A moment hierarchy for Cr₃₀ as a fullerene cage of 12 pentagons and 5 hexagons

All 30 sites are Cr³⁺ (s = 3/2). H = Σ J Sᵢ·Sⱼ over 45 bonds (model values, cm⁻¹):
J = 20 on the path 5–6–…–26, 1–14, 2–12, 3–10, 4–8, 6–15, 7–18, 9–20, 11–22, 13–24, 16–25, 17–30, 19–29, 21–28, 23–27
J = 12 on 1–2, 1–5, 2–3, 3–4, 4–5, 26–27, 26–30, 27–28, 28–29, 29–30
It has 1.2×10¹⁸ states and 20 site symmetries. Enclose its ground-state energy E₀.

Bounds are rounded outwards (lower ones down, upper ones up). Gaps and percentages come from the printed bounds.

Luttinger–Tisza. As a matrix, J + diag(μ) ⪰ 0 for μ = 28 on {1…5,26…30}, 51 on {6,8,10,12,14,17,19,21,23,25} and 57 on {7,9,11,13,15,16,18,20,22,24}. Then H + ½Σ μSᵢ² is a sum of squares, and E₀ ≥ −½Σ μ s(s+1) = −½(10×28×3.75 + 10×51×3.75 + 10×57×3.75) ≥ −2550.0. With s² instead, unentangled states have ⟨H⟩ ≥ −1530.0.

Or split H into solvable pieces and their symmetry images, and add up the minima. S(A) sums the spins on the sites A:
  6 S₁·S(2,5,14) ≥ −6×(3/2)×(9/2 + 1) = −49.5 [10 images]
  10 S₆·S(5,7,15) ≥ −10×(3/2)×(9/2 + 1) = −82.5 [10 images]
  10 S₇·S(6,8,18) ≥ −10×(3/2)×(9/2 + 1) = −82.5 [10 images]
  4 S₁·S₁₄ ≥ −4×(3/2)×(3/2 + 1) = −15; likewise S₂·S₁₂, S₃·S₁₀, S₄·S₈, S₅·S₆, S₁₇·S₃₀, S₁₉·S₂₉, S₂₁·S₂₈, S₂₃·S₂₇ and S₂₅·S₂₆
Pairs in several pieces get their full J: 2×6 = 12 on 1–2; 10 + 6 + 4 = 20 on 1–14; 2×10 = 20 on 6–7, 7–18 (and pairs equivalent by symmetry). So E₀ ≥ −10×49.5 − 10×82.5 − 10×82.5 − 10×15 = −2295. Luttinger–Tisza's optimum would make 10 S₇·S(6,8,18) ≈ −107, below its minimum.

Matrix-product states of spin 0 keeping 10, 30, 100 and 300 multiplets (150 s) certify E₀ ≤ −1747.6, −1803.0, −1829.3 and −1835.5. From below, minimize ⟨H⟩ over moments that obey ⟨O†O⟩ ≥ 0 for O in a growing span of operators, and two commutator conditions that any ground state meets. Quadratics are Sᵢ·Sⱼ, Sᵢ×Sⱼ and the symmetric traceless tensors SᵢᵃSⱼᵇ (also with i = j). Gaps are relative to the best trial energy, −1835.5:
  the identity and the 30 spins, which is Luttinger–Tisza with the best μ (33 moments, <0.1 s): E₀ ≥ −2548.2, gap 39%
  + quadratics on the 45 bonds (312 moments, 0.2 s): E₀ ≥ −1934.7, gap 5.4%
  + quadratics on 135 pairs within distance 2 (1499 moments, 5 s): E₀ ≥ −1919.4, gap 4.6%
  + ⟨[H, Sᵢ·Sⱼ×Sₖ]⟩ = 0 on connected sites (1499 moments, 5 s): E₀ ≥ −1919.1, gap 4.6%
  + ⟨[O†, [H, O]]⟩ ≥ 0 on bonds (1499 moments, 5 s): no gain at this precision
So −63.97 ≤ E₀/30 ≤ −61.18. Entanglement gains at least −1530 + 1835.5 = 305.5 cm⁻¹, and the enclosure's width, 83.6, is 27% of that.

The quadratics gain 628.8 in reaching −1919.4. That bound falls to −1970.9 (8% of the gain lost) without Sᵢ·Sⱼ, falls to −2353.1 (69% of the gain lost) without Sᵢ×Sⱼ and barely changes without the tensors.

Uncertified mean ⟨Sᵢ·Sⱼ⟩ in the last relaxation (trial state in brackets), for 145 of the 435 pairs:
  distance 1: −1.98 (−1.59) on 10 pairs like 1–2, −2.28 (−2.19) on 10 pairs like 1–14, −2.40 (−2.37) on 20 pairs like 6–7, −2.65 (−2.59) on 5 pairs like 7–18
  distance 2: 0.81 (0.73) on 10 pairs like 1–3, 0.30 (0.002) on 20 pairs like 1–6, 0.83 (0.87) on 20 pairs like 1–13
  distance 3: 0.30 (0.48) on 20 pairs like 1–7
  distance 4: 0.72 (0.75) on 10 pairs like 1–9
  distance 5: 0.53 (0.55) on 20 pairs like 1–19
The pieces' gap of 25% arises as the trial state's unrounded correlations give 6 S₁·S(2,5,14) ≈ −32 against −49.5, 10 S₆·S(5,7,15) ≈ −69 against −82.5, 10 S₇·S(6,8,18) ≈ −73.3 against −82.5 and 4 S₁·S₁₄ ≈ −8.8 against −15.

With ⟨H⟩ at most the trial energy, quadratics and commutators certify that in any ground state ⟨Sᵢ·Sⱼ⟩, averaged over the 10 pairs like 1–2, is in [−2.51, −0.44], out of [−3.75, 2.25]. Likewise S(S+1) ≤ 62.1, so the total spin is at most 7.